Ranking eight arrangements of BeH₄⁶⁺ at R = 1.5 bohr

Two electrons (three for doublets and quartets) move in the continuum around fixed charges Z = 4, 1, 1, 1 and 1. In atomic units Ĥ is the sum of h = −∇²/2 − ΣZ/r for each electron and the Coulomb energies among the electrons and among the centres. With R = 1.5, the shapes are:
(a) H(1), H(2), Be, H(3) and H(4) lie on a line in that order, with spacing R (D∞h)
(b) H(1), Be, H(2), H(3) and H(4) lie on a line in that order, with spacing R (C∞v)
(c) Be, H(1), H(2), H(3) and H(4) lie on a line in that order, with spacing R (C∞v)
(d) H(1), H(2), H(3) and H(4) go round a square, at a distance R from Be at its centre (D4h, in the xy plane, with H(1) at (1.50, 0, 0))
(e) Be is the apex of a square pyramid with every edge R, and H(1), H(2), H(3) and H(4) go round its base (C4v, with H(1) at (1.06, 0, −0.53))
(f) H(1), H(2), H(3) and H(4) form a regular tetrahedron, at a distance R from Be at its centre (Td)
(g) the equilateral triangles Be–H(1)–H(2) and Be–H(3)–H(4), of side R, point in opposite directions from Be, in one plane, with H(1) on the same side as H(3) (D2h, in the xy plane, with Be at (0, 0, 0) and H(1) at (−1.30, 0.75, 0))
(h) the equilateral triangles Be–H(1)–H(2) and Be–H(3)–H(4), of side R, point in opposite directions from Be, in perpendicular planes (D2d, with H(1) at (0.53, −0.53, 1.30))
How are their lowest singlets, triplets, doublets and quartets ordered?

Bounds are rounded outwards (lower ones down, upper ones up). Widths come from the printed bounds.

Each shape's own Coulomb energy, and certified bounds on its lowest one-electron levels, are:

shape | centres' energy | lower bounds on the levels of h
(a) | 2·1/1.5 + 2·4/1.5 + 1/3 + 2·4/3 + 2·1/4.5 + 1/6 ≈ 10.278 | 1σg −10.006, 1σu −4.376, 2σg −4.113
(b) | 2·1/1.5 + 2·4/1.5 + 2·1/3 + 4/3 + 1/4.5 + 4/4.5 + 1/6 ≈ 9.944 | 1σ −9.896, 2σ −4.334, 3σ −3.894
(c) | 3·1/1.5 + 4/1.5 + 2·1/3 + 4/3 + 1/4.5 + 4/4.5 + 4/6 ≈ 8.444 | 1σ −9.428, 2σ −4.139, 1π −3.336
(d) | 4·4/1.5 + 4·1/2.121 + 2·1/3 ≈ 13.219 | 1a₁g −10.668, 1eu −4.751, 2a₁g −4.587
(e) | 4·1/1.5 + 4·4/1.5 + 2·1/2.121 ≈ 14.276 | 1a₁ −10.682, 2a₁ −5.463, 1e −4.786
(f) | 4·4/1.5 + 6·1/2.45 ≈ 13.116 | 1a₁ −10.668, 1t₂ −4.624, 2a₁ −4.546
(g) | 2·1/1.5 + 4·4/1.5 + 2·1/2.598 + 2·1/3 ≈ 13.436 | 1ag −10.678, 1b₃u −4.969, 2ag −4.661
(h) | 2·1/1.5 + 4·4/1.5 + 4·1/2.8062 ≈ 13.425 | 1a₁ −10.669, 1b₂ −4.968, 2a₁ −4.655

The electrons' repulsion is positive, so filling those levels gives a lower bound, called bare. Bazley's bound restores part of the repulsion, by the Cauchy–Schwarz inequality 1/r₁₂ ≥ (Q r₁₂ Q)⁻¹ on a set Q of orbital pairs. Correlated Gaussians give the upper bound. If that lies below Bazley's bound ρ on the next level of the same symmetry (or a later one, if several are treated together), their residual, weighted by the inverse kinetic energy, gives a third lower bound (Temple and Lehmann). The lowest singlet has no node and so is totally symmetric, while for other spins the lower bounds are taken over every symmetry and Gaussians are tried in the likeliest. The leading configurations' weights are uncertified. Energies below include the centres' own, unrounded. Each enclosure's width is divided by the difference between the table's highest and lowest upper bounds, and braces group overlapping enclosures.

singlet | lowest found | bare | Bazley | best enclosure | width
(a) | ¹Σg⁺ (1σg)² 98% | −9.735 | −7.588 | [−7.38106945, −7.38106252] | 0.00021%
(b) | ¹Σ⁺ (1σ)² 98% | −9.848 | −7.695 | [−7.4926787, −7.4926493] | 0.00091%
(c) | ¹Σ⁺ (1σ)² 98% | −10.412 | −8.261 | [−8.0012157, −8.0011989] | 0.00052%
(d) | ¹A₁g (1a₁g)² 98% | −8.118 | −5.984 | [−5.77231991, −5.77231497] | 0.00015%
(e) | ¹A₁ (1a₁)² 98% | −7.088 | −4.964 | [−4.7557923, −4.7557711] | 0.00065%
(f) | ¹A₁ (1a₁)² 98% | −8.220 | −6.088 | [−5.8737601, −5.8737041] | 0.0017%
(g) | ¹Ag (1ag)² 98% | −7.920 | −5.777 | [−5.55650676, −5.55649902] | 0.00024%
(h) | ¹A₁ (1a₁)² 98% | −7.913 | −5.776 | [−5.5673767, −5.5673664] | 0.00032%

So (c) < (b) < (a) < (f) < (d) < (h) < (g) < (e), with (c) the lowest of these by at least 0.5085202. Of 28 comparisons with the upper bounds, the bare bounds settle 5, Bazley's 23 and the best 28. Without the centres' energy the order is (e) < (g) < (h) < (d) < (f) < (a) < (b) < (c).

triplet | lowest found | bare | Bazley | best enclosure | width
(a) | ³Σu⁺ 1σg 1σu 96% | −4.105 | −3.295 | [−3.2807835, −3.2807250] | 0.0017%
(b) | ³Σ⁺ 1σ 2σ 93% | −4.286 | −3.532 | [−3.520714, −3.519867] | 0.025%
(c) | ³Σ⁺ 1σ 2σ 92% | −5.123 | −4.443 | [−4.396717, −4.395964] | 0.022%
(d) | ³Eu 1a₁g 1eu 98% | −2.201 | −1.316 | [−1.3027143, −1.3026501] | 0.0019%
(e) | ³A₁ 1a₁ 2a₁ 98% | −1.869 | −1.047 | [−1.035025, −1.034729] | 0.0088%
(f) | ³A₁ 1a₁ 2a₁ 98% | −2.176 | −1.315 | [−1.305435, −1.304864] | 0.017%
(g) | ³B₃u 1ag 1b₃u 98% | −2.211 | −1.341 | [−1.319573, −1.319420] | 0.0046%
(h) | ³B₂ 1a₁ 1b₂ 98% | −2.212 | −1.345 | [−1.330365, −1.330204] | 0.0048%

So (c) < (b) < (a) < (h) < (g) < (f) < (d) < (e), with (c) the lowest of these by at least 0.875250. Of 28 comparisons with the upper bounds, the bare bounds settle 17, Bazley's 26 and the best 28. Without the centres' energy the order is (e) < (g) < (h) < (d) < (f) < (a) < (b) < (c).

doublet | lowest found | bare | Bazley | best enclosure | width
(a) | ²Σu⁺ | −14.111 | −10.432 | [−10.321, −10.2137] | 5.2%
(b) | ²Σ⁺ | −14.182 | −10.630 | [−10.4690, −10.4193] | 2.4%
(c) | ²Σ⁺ | −14.551 | −11.172 | [−11.012, −10.897] | 5.5%
(g) | ²B₃u | −12.889 | −9.060 | [−8.894, −8.8229] | 3.4%

No doublet was sought for (d), (e), (f) or (h). For the others (c) < (b) < (a) < (g), with (c) the lowest of these by at least 0.4280. Of 6 comparisons with the upper bounds, the bare bounds settle 0, Bazley's 5 and the best 6. Without the centres' energy the order is (g) < (a) < (b) < (c).

quartet | lowest found | bare | Bazley | best enclosure | width
(a) | ⁴Σu⁺ | −8.218 | −6.302 | [−6.302, −6.2799] | 1.0%
(b) | ⁴Σ⁺ | −8.180 | −6.253 | [−6.253, −6.228] | 1.2%
(c) | ⁴Σ⁺ | −8.459 | −6.937 | [−6.937, −6.878] | 2.7%
(g) | ⁴B₃u | −6.872 | −4.762 | [−4.7429, −4.7295] | 0.62%

No quartet was sought for (d), (e), (f) or (h). For the others (c) < (a) < (b) < (g), with (c) the lowest of these by at least 0.576. Of 6 comparisons with the upper bounds, the bare bounds settle 1, Bazley's 6 and the best 6. Without the centres' energy the order is (g) < (a) < (b) < (c).